Ten impenetrable particles of unequal masses

Point particles of masses 2, 2, 3, 3, 3, 2, 3, 3, 2 and 3 keep that order in a hard box of length 1. H = −Σ(1/mᵢ)∂ᵢ², and ψ vanishes at every contact, so this is a billiard in a 10-simplex. Bound its ground energy E, in units of π².

Bounds are rounded outwards (lower ones down, upper ones up). Percentages come from the printed bounds.

Equal masses m are free fermions with E = 385/m, and adding mass lowers E, so 385/3 ≤ E ≤ 385/2.

Let s₀, …, s₁₀ be the gaps. Their product φ is positive, and its local energy Hφ/φ, whose minimum is a lower bound (Barta), is 1/(s₀s₁) + 1/(s₁s₂) + 2/(3s₂s₃) + 2/(3s₃s₄) + 2/(3s₄s₅) + 1/(s₅s₆) + 2/(3s₆s₇) + 2/(3s₇s₈) + 1/(s₈s₉) + 2/(3s₉s₁₀). Apply AM–GM with the weights (8, 6, 5, 5, 5, 7, 5, 5, 6, 7)/59. The resulting monomial is least at s = (8, 14, 11, 10, 10, 12, 12, 10, 11, 13, 7)/118, so π²E ≥ 8×59³/(7⁷·8⁸·10³⁰·11²²·12³⁶·13¹³·14²¹·15²⁵·16⁸·21⁷)^(1/59), or E ≥ 93.64.

Dropping the kinetic energy of every (k + 1)-th particle turns it into a wall that may stand anywhere. A block between walls costs e/length², and by Hölder the blocks together cost at least (Σ∛e)³. Unequal blocks are triangles and tetrahedra, certified by finite elements. Their e and all cube roots are rounded down.

k | frozen particles | blocks' masses and e | cost
1 | 1, 3, 5, 7, 9 | (2) 1/2; (3) 1/3; (2) 1/2; (3) 1/3; (3) 1/3 | (0.793 + 0.693 + 0.793 + 0.693 + 0.693)³ ≥ 49.22
1 | 2, 4, 6, 8, 10 | (2) 1/2; (3) 1/3; (3) 1/3; (3) 1/3; (2) 1/2 | (0.793 + 0.693 + 0.693 + 0.693 + 0.793)³ ≥ 49.22
2 | 1, 4, 7, 10 | (2, 3) 2.062; (3, 2) 2.062; (3, 2) 2.062 | (1.272 + 1.272 + 1.272)³ ≥ 55.56
2 | 2, 5, 8 | (2) 1/2; (3, 3) 5/3; (2, 3) 2.062; (2, 3) 2.062 | (0.793 + 1.185 + 1.272 + 1.272)³ ≥ 92.46
2 | 3, 6, 9 | (2, 2) 5/2; (3, 3) 5/3; (3, 3) 5/3; (3) 1/3 | (1.357 + 1.185 + 1.185 + 0.693)³ ≥ 86.35
3 | 1, 5, 9 | (2, 3, 3) 5.427; (2, 3, 3) 5.427; (3) 1/3 | (1.757 + 1.757 + 0.693)³ ≥ 74.45
3 | 2, 6, 10 | (2) 1/2; (3, 3, 3) 14/3; (3, 3, 2) 5.427 | (0.793 + 1.671 + 1.757)³ ≥ 75.20
3 | 3, 7 | (2, 2) 5/2; (3, 3, 2) 5.427; (3, 2, 3) 5.325 | (1.357 + 1.757 + 1.746)³ ≥ 114.7
3 | 4, 8 | (2, 2, 3) 6.125; (3, 2, 3) 5.325; (2, 3) 2.062 | (1.829 + 1.746 + 1.272)³ ≥ 113.8

Each particle moves in k of its k + 1 rows, so E ≥ 49.22 + 49.22 ≥ 98.44, E ≥ (55.56 + 92.46 + 86.35)/2 ≥ 117.1 and E ≥ (74.45 + 75.20 + 114.7 + 113.8)/3 ≥ 126.0. From above, try Πsᵃ, with a power a for each gap.

gap | adjacent Σ1/m | a | Σ(1/m)/(2a − 1) | mean s
s₀ | 1/2 | 5/4 | 1/3 | 3.5/43.5 = 0.080
s₁ | 1/2 + 1/2 = 1 | 7/4 | 2/5 | 4.5/43.5 = 0.103
s₂ | 1/2 + 1/3 = 5/6 | 3/2 | 5/12 | 4/43.5 = 0.092
s₃ | 1/3 + 1/3 = 2/3 | 3/2 | 1/3 | 4/43.5 = 0.092
s₄ | 1/3 + 1/3 = 2/3 | 3/2 | 1/3 | 4/43.5 = 0.092
s₅ | 1/3 + 1/2 = 5/6 | 3/2 | 5/12 | 4/43.5 = 0.092
s₆ | 1/2 + 1/3 = 5/6 | 3/2 | 5/12 | 4/43.5 = 0.092
s₇ | 1/3 + 1/3 = 2/3 | 3/2 | 1/3 | 4/43.5 = 0.092
s₈ | 1/3 + 1/2 = 5/6 | 3/2 | 5/12 | 4/43.5 = 0.092
s₉ | 1/2 + 1/3 = 5/6 | 3/2 | 5/12 | 4/43.5 = 0.092
s₁₀ | 1/3 | 5/4 | 2/9 | 3.5/43.5 = 0.080

With Σ(2a + 1) = 43.5 and the fourth column's sum, Dirichlet's integral gives π²E ≤ 42.5×41.5×(727/180)/4. A polynomial factor improves on it:

degree | terms | E ≤ | excess over 128.3 | time
0 | 1 | 180.5 | 41% | 7 ms
1 | 11 | 179.1 | 40% | 8 ms
2 | 66 | 166.5 | 30% | 10 ms
3 | 286 | 163.5 | 27% | 0.2 s

So 128.3 ≤ E ≤ 163.5, where the lower bound is the equal-mass one, which no later step beats. The last trial state has the mean gaps (0.080, 0.102, 0.095, 0.090, 0.090, 0.096, 0.096, 0.090, 0.095, 0.095, 0.071).